Onsager's lower bound for As³⁺

The arsenic ion As³⁺ has 30 electrons and a fixed nucleus, with H = Σᵢ(−½∇ᵢ² − 33/rᵢ) + W (continuum, nonrelativistic, atomic units), where W sums 1/rᵢⱼ over 435 pairs. Bound its lowest energy E by replacing W with a one-electron potential.

Bounds are rounded outwards (lower ones down, upper ones up). Gaps and percentages come from the printed numbers.

The Hartree–Fock determinant [Ar] 3d¹⁰ 4s² ¹S gives E ≤ −2232.2. Its repulsion, 841.9, is a spherical Hartree energy of 922.5 less X = 80.6 for exchange and self-interaction. Dropping W leaves hydrogenic shells with 2, 8, 18 and 2 electrons, so E ≥ −33²(2/2 + 8/8 + 18/18 + 2/32) ≥ −3335.1.

Smear each electron into a unit cloud ∝ exp(−|x − xᵢ|²/s²). By Newton's theorem two clouds repel by at most 1/rᵢⱼ, and the 30 clouds minus any screening charge σ have positive Coulomb energy, a square that we drop. If σ is a sum of Gaussians with charges q and radii a,

W ≥ Σᵢu(rᵢ) − D,  u(r) = Σq erf(r/√(a² + s²))/r − 1/(√(2π)s),  D = ΣΣqq′/√(π(a² + a′²)).

The electrons are now independent, so E is at least the sum of the 30 lowest levels of −½∇² − 33/r + u, less D. One Gaussian, with q = 25.1, a = 0.34 and s = 0.12, makes u = 25.1 erf(r/√0.13)/r − 1/(0.12√(2π)) and D = 25.1²/(0.34√(2π)) ≤ 739.23. Sturm counts bound the levels from below, per electron: 1s² −469.83, 2s² −67.99, 2p⁶ −66.10, 3s² −13.37, 3p⁶ −11.60, 3d¹⁰ −7.82, 4s² −7.28, so E ≥ −1661.34 − 739.23 ≥ −2400.6.

Mean radii run from 0.046 to 1.8, so let each electron take, at each r, the allowed s that makes u largest. Each row refits the parameters (the first four rows start from the later ones), and its gap is measured from −2232.2.

Gaussians in σ | total charge | allowed widths | E ≥ | gap | gap/X | seconds
1 | 25.1 | 0.12 | −2400.6 | 168.4 | 2.09 | 0.7
4 | 30 | 0.1 | −2366.4 | 134.2 | 1.67 | 0.5
4 | 30 | 0.061, 0.19 | −2325.7 | 93.5 | 1.16 | 0.5
4 | 30 | 0.048, 0.095, 0.22 | −2317.9 | 85.7 | 1.06 | 0.7
1 | 23.9 | all | −2365.5 | 133.3 | 1.65 | 0.4
2 | 28.6 | all | −2310.8 | 78.6 | 0.975 | 0.5
3 | 29.1 | all | −2307.4 | 75.2 | 0.933 | 1
4 | 29.8 | all | −2306.9 | 74.7 | 0.927 | 2

Of the first row's gap, more Gaussians alone remove 20%, free widths alone 21%, and both 56%.

With the single width 0.1, (q, a) = (1.2, 0.1), (7.3, 0.16), (16.3, 0.49), (5.2, 1.2) gives D ≤ 835.94 and, per electron, the lower bounds 1s² −455.22, 2s² −61.68, 2p⁶ −58.00, 3s² −11.34, 3p⁶ −9.56, 3d¹⁰ −5.81, 4s² −5.23, so E ≥ −1530.40 − 835.94 ≥ −2366.4.

The last row's (q, a) = (1.9, 0.047), (6.7, 0.15), (14.8, 0.46), (6.4, 1) gives D ≤ 906.26 (the unrounded sum of self-energies near 30.6, 119, 190, 16.3 and cross terms near 91.4, 68.6, 13.7, 231, 47.8, 97.1). At a few radii, with one term for each Gaussian and the smeared electron's self-energy last, adding the terms as rounded:

r | best s | u(r) | screened charge 33 − ru
0.03 | 0.033 | 34 + 49 + 36 + 7 − 12 = 114 | 29.6
0.1 | 0.056 | 18.0 + 41.7 + 35.5 + 7.2 − 7.1 = 95.3 | 23.5
0.3 | 0.12 | 6.3 + 21.7 + 31.0 + 7.0 − 3.3 = 62.7 | 14.2
1 | 0.38 | 1.90 + 6.70 + 14.54 + 5.21 − 1.05 = 27.30 | 5.7
3 | 1.4 | 0.63 + 2.23 + 4.91 + 2.10 − 0.28 = 9.59 | 4.2

Its lowest levels, beside those of the bare nucleus:

subshell | electrons | −33²/2n² | level ≥ | running sum
1s | 2 | −545 | −434.88 | −869.76
2s | 2 | −136 | −57.18 | −984.12
2p | 6 | −136 | −52.01 | −1296.18
3s | 2 | −60.5 | −9.16 | −1314.50
3p | 6 | −60.5 | −7.28 | −1358.18
3d | 10 | −60.5 | −3.83 | −1396.48
4s | 2 | −34.0 | −2.07 | −1400.62

So E ≥ −1400.62 − 906.26 ≥ −2306.9, and the gap of 74.7 is 3.3% of the upper bound's size and 8.9% of the repulsion. Deleting each Gaussian in turn, without refitting, costs 34, 175, 241 and 18.

Evaluating each step in the determinant splits the gap (uncertified):

source | first row | last row
smearing | 81.7 | 32.6
square: clouds about their mean | 50.9 | 40.7
square: that mean minus σ | 25.6 | 0.6
the rest: orbital relaxation, mesh and rounding | 10.2 | 0.8

The hole energy, u minus the potential of σ, stands in for exchange. Per electron:

orbital | ⟨r⟩ | s there | exchange | hole energy | ratio
1s | 0.046 | 0.038 | −11.2 | −16.9 | 1.5
2s | 0.21 | 0.092 | −4.10 | −7.25 | 1.8
2p | 0.18 | 0.082 | −3.97 | −8.04 | 2.0
3s | 0.61 | 0.22 | −1.75 | −3.12 | 1.8
3p | 0.62 | 0.22 | −1.58 | −3.10 | 2.0
3d | 0.66 | 0.24 | −1.26 | −2.87 | 2.3
4s | 1.8 | 0.75 | −0.330 | −0.897 | 2.7

Summed over the determinant's electrons, hole energies overshoot exchange by 11, 31, 28 and 1.1 in shells n = 1, 2, 3 and 4. The gap is 43 times the 4s orbital's binding energy, 1.74, far too coarse for ionization energies.